Bound states of a tree with five attractive vertices and two leads

The wires are AB, CD, DE, EH, FG, HJ, IK, IL, KM of length 1; AC, EF, HI of length 2. Half-infinite leads start at E and K. A continuous ψ has the energy ∫ψ′² + Σαψ(vertex)², with α = −1 at M; α = −1/2 at A, B, D and H; α = 0 at E and L; α = 1 at C and J; α = 2 at F and I; α = 3 at G and K. Count the levels λ = −κ² below the continuum, and bound them.

Bounds on λ and κ are rounded outwards (lower ones down, upper ones up), and for the supersolution κ coth κℓ is rounded down and κ/sinh κℓ up. Percentages and factors come from the printed bounds, and are rounded up.

For given vertex values, named after the vertices, the least energy is approached with ψ linear on the wires and nearly constant on the leads:

A² + B²/2 + 5C²/2 + 3D²/2 + 5E²/2 + 7F²/2 + 4G² + 2H² + 9I²/2 + 2J² + 5K² + L² − 2AB − AC − 2CD − 2DE − EF − 2EH − 2FG − HI − 2HJ − 2IK − 2IL − 2KM
= (1/2)(B − 2A)² − (A + C/2)² + (11/4)(C − 4D/11)² + (25/22)(D − 22E/25)² + 4(G − F/4)² + (13/4)(F − 2E/13)² + (1003/650)(E − 650H/1003)² + 2(J − H/2)² + (1709/2006)(H − 1003I/1709)² + (L − I)² + (5480/1709)(I − 1709K/5480)² + (25691/5480)(K − 5480M/25691)² − (5480/25691)M².

With two negative squares, there are exactly two negative levels.

Cutting every wire at its midpoint lowers all levels, and forcing ψ = 0 at a vertex's neighbours raises the lowest. Either way, each attractive vertex is left at the centre of a star, whose κ solves one equation.

vertex | cut star | pinned star
A | κ[tanh(κ/2) + tanh(κ)] = 1/2, κ ≤ 0.602 | unbound: Σ1/ℓ = 3/2 ≥ 1/2
B | κ[tanh(κ/2)] = 1/2, κ ≤ 1.044 | unbound: Σ1/ℓ = 1 ≥ 1/2
D | κ[2 tanh(κ/2)] = 1/2, κ ≤ 0.723 | unbound: Σ1/ℓ = 2 ≥ 1/2
H | κ[2 tanh(κ/2) + tanh(κ)] = 1/2, κ ≤ 0.514 | unbound: Σ1/ℓ = 5/2 ≥ 1/2
M | κ[tanh(κ/2)] = 1, κ ≤ 1.544 | unbound: Σ1/ℓ = 1 ≥ 1

So λ₁ ≥ −2.39. No pinned star binds, though the network does.

For given vertex values, the least energy plus κ²∫ψ² is a quadratic form. Its matrix Q has the diagonal α + κ×(leads) + Σκ coth κℓ and the off-diagonals −κ/sinh κℓ. At κ = 0.69, (κ coth κℓ, κ/sinh κℓ) is (1.153, 0.925) for ℓ = 1; (0.783, 0.371) for ℓ = 2. Rounded down and applied to (7, 10, 2, 3, 2, 1, 1, 2, 3, 1, 9, 3, 55), Q gives

A: 1.436×7 − 0.925×10 − 0.371×2 = 0.06
B: 0.653×10 − 0.925×7 = 0.055
C: 2.936×2 − 0.371×7 − 0.925×3 = 0.5
D: 1.806×3 − 0.925×(2 + 2) = 1.718
E: 3.779×2 − 0.925×(3 + 2) − 0.371×1 = 2.562
F: 3.936×1 − 0.371×2 − 0.925×1 = 2.269
G: 4.153×1 − 0.925×1 = 3.228
H: 2.589×2 − 0.925×(2 + 1) − 0.371×3 = 1.29
I: 5.089×3 − 0.371×2 − 0.925×(9 + 3) = 3.425
J: 2.153×1 − 0.925×2 = 0.303
K: 5.996×9 − 0.925×(3 + 55) = 0.314
L: 1.153×3 − 0.925×3 = 0.684
M: 0.153×55 − 0.925×9 = 0.09

Such a positive vector with no negative row (a supersolution) makes Q positive semidefinite, so λ₁ ≥ −0.4761. In general Q has one negative pivot for each level below −κ². Take the pivots from A to M.

At κ = 0.679 they are 1.42, 0.046, 1.53, 1.24, 3.06, 3.88, 3.93, 2.29, 5.01, 1.77, 5.81, 0.972, 0.00032, and at 0.678 the negative one is M's −0.00022, so −0.4611 ≤ λ₁ ≤ −0.4596.
At κ = 0.664 they are 1.41, 0.028, 0.569, 0.265, 0.450, 3.59, 3.90, 0.448, 4.73, 0.079, 5.46, 0.612, −0.027, and at 0.663 the negative ones are D's −0.094 and M's −0.0083, so −0.4409 ≤ λ₂ ≤ −0.4395.

Against those upper bounds, κ² of the deepest cut stars overstates the binding energies by at most a factor of 5.2 and a factor of 2.5, and the supersolution, with κ set just above the numerical ground state's, overstates the first by at most 3.6%.